Moment hierarchy for the spin-1/2 anisotropic XY model on the square lattice, η = −0.5

Spins 1/2 with Pauli matrices X, Y, Z sit on the infinite square lattice. Its 2D cell has one site (A), and A(1,0) is A shifted by (1,0) cells. Each cell's two bonds are equivalent, with J = 1: A–A(1,0), A–A(0,1).
H = Σ J (XᵢXⱼ + η YᵢYⱼ) counts each bond once, with η = −0.5. Bound the ground-state energy per site, e.

Bounds and proved ranges are rounded outwards (lower ends down, upper ends up). Gaps and percentages come from the printed numbers.

Let x be the mean of ⟨XX⟩ over the bonds and y that of ⟨YY⟩ over the bonds. Then e = 2x − y. Squares give a first bound. Products are symmetrized, so that anticommuting strings cancel, and a string outside H is bounded by ±1.
Call A site 0 and A(1,0), A(−1,0), A(0,1), A(0,−1) sites 1 to 4, with T₁ = X₀X₁+X₀X₂+X₀X₃+X₀X₄ and T₂ = Y₀Y₁+Y₀Y₂+Y₀Y₃+Y₀Y₄. For V = 4.9 + T₁ − 0.5 T₂,
  0 ≤ V² = 24.01 + 9.8 T₁ − 4.9 T₂ + T₁² − T₁T₂ + 0.25 T₂².
On average T₁ = 4x, T₂ = 4y, T₁² ≤ 16, T₁T₂ ≥ −4 and T₂² ≤ 16, so 39.2 x − 19.6 y ≥ −48.01.
Multiplying by 5/98 gives e ≥ −2.4495.

Any state bounds e from above. These repeat a unit along the given cell vectors, perhaps with commuting or disjoint gates on top, so that interval arithmetic can evaluate them on the infinite lattice.
optimized unit | repeated by | e ≤
two unentangled spins | (1,1) (1,−1) | −2 + 10⁻⁶
two spins with 4 commuting gates exp(−iθSᶻSᶻ), one a bond, in local axes | (1,1) (1,−1) | −2.0411
one 16-site cluster | (4,0) (0,4) | −2.0318
one 16-site cluster joined by three 4-site gates | (4,0) (0,4) | −2.0424

The matrix ⟨P†Q⟩ over any list of operators is positive semidefinite in every state. A ground state averaged over symmetries keeps its energy, so entries can be equated under translations and 8 point operations, and many vanish or coincide by spin symmetries and time reversal. Optimizing over the remaining entries, or moments, is a semidefinite program, whose dual certificate is verified in interval arithmetic. The list is centred on A, with 1 included, and reach is the sum of an operator's sites' distances from the centre, in bonds. For example, with A, A(1,0), A(−1,0), A(0,1) as sites 0 to 3, the matrix's real part includes
P \ Q | X₀ | X₁ | X₂ | iZ₀Y₂ | iZ₀Y₃
X₀ | 1 | x | x | y | y
X₁ | x | 1 | ⟨X₁X₂⟩ | 0 | 0
X₂ | x | ⟨X₁X₂⟩ | 1 | −⟨Z₀Z₂⟩ | 0
iZ₀Y₂ | y | 0 | −⟨Z₀Z₂⟩ | 1 | ⟨Y₂Y₃⟩
iZ₀Y₃ | y | 0 | 0 | ⟨Y₂Y₃⟩ | 1

rung | operators added (how many) | moments | e ≥ | relative gap to −2.0424 | uncertified x, y | seconds
1 | X, Y, Z to reach 1 (15); H's own bond strings to reach 1 (8) | 9 | −2.2361 | 9.5% | −0.89, 0.45 | <0.1
2 | X, Y, Z to reach 5 (183); H's own bond strings to reach 5 (72) | 189 | −2.2361 | 9.5% | −0.89, 0.45 | 0.1
3 | other Pauli strings on bonds to reach 3 (112) | 328 | −2.0503 | 0.39% | −0.97, 0.10 | 0.2
4 | products of spins two steps apart to reach 2 (126) | 697 | −2.0473 | 0.24% | −0.97, 0.10 | 0.5
5 | three-spin products to reach 2 (162) | 1360 | −2.0442 | 0.088% | −0.98, 0.09 | 1
6 | H's own bond strings to reach 7 (128); products of spins two steps apart to reach 4 (414); three-spin products to reach 5 (918) | 6569 | −2.0432 | 0.039% | −0.98, 0.09 | 53
Three-spin products live on connected triples.

Starting from rung 5's −2.0442, each group of operators is either dropped or extended by one shell, and the extensions' gains were used to choose rung 6:
operators | e ≥ if dropped | next reach (how many) | moments | e ≥ if extended
X, Y, Z | −2.0448 | 6 (255) | 1801 | −2.0442
H's own bond strings | −2.0450 | 7 (128) | 1568 | −2.0440
other Pauli strings on bonds | −2.0447 | 5 (252) | 1767 | −2.0440
products of spins two steps apart | −2.0447 | 4 (414) | 2371 | −2.0437
three-spin products | −2.0473 | 3 (486) | 1669 | −2.0436
Dropping three-spin products costs most, 0.0031 or 172% of that rung's gap. Adding other Pauli strings on bonds gained 0.1858 at first, but only 0.0005 of that is lost by dropping them now.

Rung 6 raises the −2.4495 worked out above to −2.0432, with a separate certificate that isn't printed. So −2.0432 ≤ e ≤ −2.0424. Diagonalizing 16 sites with periods (4,0) (0,4) gives an uncertified −2.0433, which the lower bound rules out for the infinite lattice. Minimizing and maximizing a mean under rung 5 and e ≤ −2.0424 bounds it too.
symmetry-averaged mean | rung 6, uncertified | best trial state | proved range
x | −0.977 | −0.978 | −0.985 to −0.964
y | 0.090 | 0.086 | 0.074 to 0.115
XX on A–A(1,1) (2 steps) | 0.969 | not run | 0.953 to 0.980
XX on A–A(2,0) (2 steps) | 0.969 | not run | 0.952 to 0.980
XX on A–A(2,1) (3 steps) | −0.969 | not run | −0.980 to −0.952
XX on A–A(3,0) (3 steps) | −0.969 | not run | −0.981 to −0.949
XX on A–A(2,2) (4 steps) | 0.969 | not run | not run

At other values of η, rung 5 and a state with commuting gates, its repeating unit and angles chosen afresh for each row, give these bounds, beside the rung's uncertified means:
η | e ≥ | e ≤ | relative gap | x | y | XX on A–A(1,1)
−1.1 | −2.3914 | −2.3450 | 2.0% | −0.26 | 0.85 | 0.15
−0.9 | −2.1693 | −2.1293 | 1.9% | −0.85 | 0.26 | 0.82
−0.7 | −2.0921 | −2.0795 | 0.61% | −0.94 | 0.15 | 0.92
−0.3 | −2.0153 | −2.0149 | 0.020% | −0.99 | 0.05 | 0.99
−0.1 | −2.0017 | −2.0016 | 0.0050% | −1.00 | 0.02 | 1.00
0.3 | −2.0153 | −2.0149 | 0.020% | −0.99 | −0.05 | 0.99